A sum of squares for the cluster model in a field on an infinite decorated chain of three sites per cell

Each site has a spin ½ with Pauli matrices X, Y, Z, and a string is a product of these. H is the sum of h over all shifts of the site numbers by multiples of 3. Enclose the ground-state energy per cell, e₀, for
  (a) h = −X₁Z₃ − Z₂X₅Z₆Z₈ − 3Z₁Z₂X₃ − 3Y₁ − Y₂ − Y₃
  (b) h = −3X₁Z₃ − 3Z₂X₅Z₆Z₈ − 4Z₁Z₂X₃ − 3Y₁ − 2Y₂ − 3Y₃

Bounds are rounded outwards (lower ones down, upper ones up). Unless stated otherwise, percentages come from the rounded numbers as printed.

(a) Giving each term its own lowest eigenvalue, e₀ ≥ −10. The aim is to write the energy as a constant plus squares A†A, whose means cannot be negative. H is unchanged by shifts. Average the ground state over them, and write ≃ between operators that then have equal means. In A†A, two strings with real coefficients leave a cross term only if they commute, and a relative factor i reverses that. Take
  A₁ = X₁X₃ + Z₁Z₃ + X₁Z₂X₃ + Z₁Z₂Z₃
    A₁² = 4 − 4Y₁Y₃ + 4Z₂ − 4Y₁Z₂Y₃
  A₂ = 5 − X₁Z₃ − 3Z₁Z₂X₃ − 3Y₁ − Y₃
    A₂² = 45 − 10X₁Z₃ − 30Z₁Z₂X₃ − 30Y₁ − 10Y₃ + 6Y₁Z₂Y₃ + 6Y₁Y₃
  A₃ = 8 − 5Z₂X₅Z₆Z₈ − 5Y₅ − 3Z₅
    A₃² = 123 − 80Z₂X₅Z₆Z₈ − 80Y₅ − 48Z₅ ≃ 123 − 80Z₂X₅Z₆Z₈ − 80Y₂ − 48Z₂
Let W = 12A₁² + 8A₂² + A₃², and compare it with the energy term by term:
operator | coefficient in W | in 80h
X₁Z₃ | 8·(−10) = −80 | −80
Z₂X₅Z₆Z₈ | −80 | −80
Z₁Z₂X₃ | 8·(−30) = −240 | −240
Y₁ | 8·(−30) = −240 | −240
Y₂ | −80 | −80
Y₃ | 8·(−10) = −80 | −80
Y₁Y₃ | 12·(−4) + 8·6 = 0 | 0
Z₂ | 12·4 − 48 = 0 | 0
Y₁Z₂Y₃ | 12·(−4) + 8·6 = 0 | 0
1 | 12·4 + 8·45 + 123 = 531 | 0
So 80h ≃ W − 531. As ⟨W⟩ ≥ 0, e₀ ≥ −6.6375.

For an upper bound, start from the uniform mixture with Z₁Z₂X₃ = X₁Z₃ = Z₂X₅Z₆Z₈ = 1, repeated every three sites. With c = cos θ and s = sin θ, U = exp(iθG/2) has U†PU = cP + i·sPG if P anticommutes with G. Apply U, with all its repeats, in turn for
  G = Z₁Z₃, c₁ = 4/5, s₁ = −3/5
  G = Z₂X₅X₆Z₈, c₂ = 40/41, s₂ = 9/41
  G = Z₂Z₅Z₆Z₈, c₃ = 40/41, s₃ = −9/41
Only products of the fixed strings have nonzero means in the starting state, so ⟨X₁Z₃⟩ = c₁c₂ = 32/41, ⟨Z₂X₅Z₆Z₈⟩ = c₂c₃³ = 2560000/2825761, ⟨Z₁Z₂X₃⟩ = c₁c₂c₃ = 1280/1681, ⟨Y₁⟩ = −s₁ = 3/5, ⟨Y₂⟩ = −c₂c₃²s₃ = 576000/2825761, ⟨Y₃⟩ = s₂c₃ = 360/1681. This gives ⟨h⟩ = −32/41 − 2560000/2825761 − 3·(1280/1681) − 3·(3/5) − 576000/2825761 − 360/1681 ≤ −6.1887.

Hence −6.6375 ≤ e₀ ≤ −6.1887, a gap of 7.3% of the trial energy's depth below the spectrum's mean (at 0). A ring of 12 sites gives −6.378 (uncertified). Of the unrounded lower bound's slack in that ring, in shares rounded to add up, the squares in turn hold 1%, 22%, 77%.

(b) Term by term, e₀ ≥ −18. Average as before. Take
  A₁ = 5 − 4X₁Z₃ − Y₁ − 6Y₃ + 2Z₂ − iX₁Z₂X₃ − 3iZ₁Z₂Z₃
    A₁†A₁ = 92 − 40X₁Z₃ − 10Y₁ − 60Y₃ + 20Z₂ − 10X₁Z₂Z₃ − 32Z₂Y₃ + 20Y₁Z₂ + 6Y₁Y₃ − 34Z₁Z₂X₃
  A₂ = 6 − 5Z₁Z₂X₃ − 5Y₁ + Z₂ − iX₁X₃ − 3iZ₁Z₃ + iZ₁Z₂Z₃
    A₂†A₂ = 98 − 60Z₁Z₂X₃ − 60Y₁ + 6Z₂ − 20Y₁Z₂ + 30Z₂Y₃ − 10Y₃ − 30X₁Z₃ + 10X₁Z₂Z₃ − 6Y₁Y₃ + 2Y₁Z₂Y₃
  A₃ = 4 − 3Z₂X₅Z₆Z₈ − 2Y₅ − Z₅
    A₃² = 30 − 24Z₂X₅Z₆Z₈ − 16Y₅ − 8Z₅ ≃ 30 − 24Z₂X₅Z₆Z₈ − 16Y₂ − 8Z₂
Let W = A₁†A₁ + A₂†A₂ + 3A₃²:
operator | in W | in 24h
X₁Z₃ | −40 − 30 = −70 | −72
Z₂X₅Z₆Z₈ | 3·(−24) = −72 | −72
Z₁Z₂X₃ | −34 − 60 = −94 | −96
Y₁ | −10 − 60 = −70 | −72
Y₂ | 3·(−16) = −48 | −48
Y₃ | −60 − 10 = −70 | −72
Z₂ | 20 + 6 + 3·(−8) = 2 | 0
X₁Z₂Z₃ | −10 + 10 = 0 | 0
Z₂Y₃ | −32 + 30 = −2 | 0
Y₁Z₂ | 20 − 20 = 0 | 0
Y₁Y₃ | 6 − 6 = 0 | 0
Y₁Z₂Y₃ | 2 | 0
1 | 92 + 98 + 3·30 = 280 | 0
So 24h ≃ W − 280 − 2X₁Z₃ − 2Z₁Z₂X₃ − 2Y₁ − 2Y₃ − 2Z₂ + 2Z₂Y₃ − 2Y₁Z₂Y₃. As ⟨W⟩ ≥ 0 and no string's mean exceeds 1 in size, e₀ ≥ (−280 − 2 − 2 − 2 − 2 − 2 − 2 − 2)/24 = −49/4 = −12.25.

For an upper bound, start from the uniform mixture with Z₁Z₂X₃ = X₁Z₃ = Z₂X₅Z₆Z₈ = 1, repeated every three sites. Apply U, with all its repeats, in turn for
  G = Z₁Z₃, c₁ = 12/13, s₁ = −5/13
  G = Z₂X₅X₆Z₈, c₂ = 24/25, s₂ = 7/25
Then ⟨X₁Z₃⟩ = ⟨Z₁Z₂X₃⟩ = c₁c₂ = 288/325, ⟨Z₂X₅Z₆Z₈⟩ = c₂ = 24/25, ⟨Y₁⟩ = −s₁ = 5/13, ⟨Y₂⟩ = 0, ⟨Y₃⟩ = s₂ = 7/25. This gives ⟨h⟩ = −3·(288/325) − 3·(24/25) − 4·(288/325) − 3·(5/13) − 3·(7/25) = −144/13 ≤ −11.0769.

Hence −12.25 ≤ e₀ ≤ −11.0769, a gap of 11% of the trial energy's depth below the spectrum's mean (at 0). A ring of 12 sites gives −11.389. The squares hold 10%, 4%, 52%, and the leftover terms 34%.